Bottom of the lowest band, from local energies, in a rhombohedral lattice with space group R3̄c

A particle in the infinite continuum has H = −∇² + V, where

V = −0.4 C₁
C₁ = cos(3x − 2y − z) − cos(3x − y + z) − cos(2x − 3y − z) + cos(2x + y + z) + cos(x − 3y + z) − cos(x + 2y − z)

The coordinates are the phases bᵢ·r of the conventional cell's reciprocal basis, so ∇² = ∂x² + ∂x∂y + ∂y² + 0.1∂z², with energies in units of ħ²b₁²/2m. Reciprocal vectors G = (h, j, l) have integer entries with j + l − h divisible by 3, and |G|² = h² + hj + j² + 0.1l². Bound the least energy E₀, which is measured from V's mean.

Bounds and percentage ranges are rounded outwards (lower limits down, upper ones up). Percentages come from the printed numbers.

Term by term V ≥ −(0.4×6) = −2.4, and subdividing the cell proves V ≥ v = −1.76. To improve on E₀ ≥ −1.76, write H = (∇ + ∇S)†·(∇ + ∇S) + ε, with S real and periodic. Here ε = V + ∇²S − |∇S|² is the local energy of exp(−S). The first term is nonnegative and annihilates exp(−S), so min ε ≤ E₀ ≤ max ε (Barta).

Build S from C₁. Each symmetrized wave C below has −∇²C = tC, so its coefficient in ∇Cᵢ·∇Cⱼ is that in CᵢCⱼ times (tᵢ + tⱼ − t)/2.

wave | t | size at most
C₁ | 7.1 | 6
C₂ = cos(x − 2z) + cos(y + 2z) + cos(x − y + 2z) | 1.4 | 3
C₃ = cos(2x − y) + cos(x − 2y) + cos(x + y) | 3 | 3
C₄ = cos(3x − 2y + 2z) + cos(3x − y − 2z) + cos(2x − 3y + 2z) + cos(2x + y − 2z) + cos(x − 3y − 2z) + cos(x + 2y + 2z) | 7.4 | 6
C₅ = cos(4x − 2y) + cos(2x − 4y) + cos(2x + 2y) | 12 | 3
C₆ = cos(4x − 2z) + cos(4y + 2z) + cos(4x − 4y + 2z) | 16.4 | 3
C₇ = cos(5x − 4y) + cos(5x − y) + cos(4x − 5y) + cos(4x + y) + cos(x − 5y) + cos(x + 4y) | 21 | 6
C₈ = cos(5x + 2z) + cos(5y − 2z) + cos(5x − 5y − 2z) | 25.4 | 3
C₉ = cos(6x − 3y) + cos(3x − 6y) + cos(3x + 3y) | 27 | 3
C₁₀ = cos(6x − 4y − 2z) + cos(6x − 2y + 2z) + cos(4x − 6y − 2z) + cos(4x + 2y + 2z) + cos(2x − 6y + 2z) + cos(2x + 4y − 2z) | 28.4 | 6

C₁² = 3 − C₂ − C₃ + C₄ − C₅ − C₆ + C₇ − C₈ − C₉ + (1/2) C₁₀, so |∇C₁|² = 213/10 − (32/5) C₂ − (28/5) C₃ + (17/5) C₄ − (11/10) C₅ + (11/10) C₆ − (17/5) C₇ + (28/5) C₈ + (32/5) C₉ − (71/20) C₁₀

For S = s₁C₁, ε has mean −21.3 s₁², and its terms include C₁ times −0.4 − 7.1 s₁.

The coefficient −4/71 would make ∇²S cancel V. Tuned for a term-by-term estimate, S = −0.056 C₁ gives
ε = −0.0667968 − 0.0024 C₁ + 0.0200704 C₂ + 0.0175616 C₃ − 0.0106624 C₄ + 0.0034496 C₅ − 0.0034496 C₆ + 0.0106624 C₇ − 0.0175616 C₈ − 0.0200704 C₉ + 0.0111328 C₁₀.
The waves add up to at most 0.45564 in size, so E₀ ≥ −0.5225.

Tuned for the true minimum, S = −0.052 C₁ gives
ε = −0.0575952 − 0.0308 C₁ + 0.0173056 C₂ + 0.0151424 C₃ − 0.0091936 C₄ + 0.0029744 C₅ − 0.0029744 C₆ + 0.0091936 C₇ − 0.0151424 C₈ − 0.0173056 C₉ + 0.0095992 C₁₀.
Subdivision proves −0.2386 ≤ ε ≤ 0.136 everywhere.

Since min ε is concave in S, it can be maximized numerically, and then proved by subdivision. The listed waves join S in order of their terms' sizes in the last ε above. The shortfall is measured from the upper end of −0.0683 ≤ E₀ ≤ −0.0682, which Ritz's method and a Schur complement give in 459 fully symmetric functions (the ground state is positive, so it has that symmetry).

waves in S | rounded coefficient of C₁ | E₀ ≥ | relative shortfall | time
C₁ | −0.053 | −0.2386 | 250% | 0.1 s
+ C₄, C₁₀ | −0.056 | −0.1972 | 189% | 1.4 s
+ C₂, C₇, C₉ | −0.056 | −0.1264 | 85% | 0.7 s
+ C₃, C₅, C₆, C₈ | −0.056 | −0.0839 | 23% | 0.8 s

Add one wave to C₁ and optimize again, for six of the nine others. C₂ with a rounded coefficient of 0.012 gives E₀ ≥ −0.2167 (removing 13% of the shortfall), C₄ with −0.0016 gives −0.2082 (18%), C₉ with −0.00083 gives −0.1876 (30%) and C₁₀ with 0.0011 gives −0.1972 (24%). C₃ and C₇ each remove little or nothing.

Second-order perturbation theory gives −0.4²×3/7.1 ≈ −0.067606, which is provably too high, by 0.87% to 1.1% of |E₀|.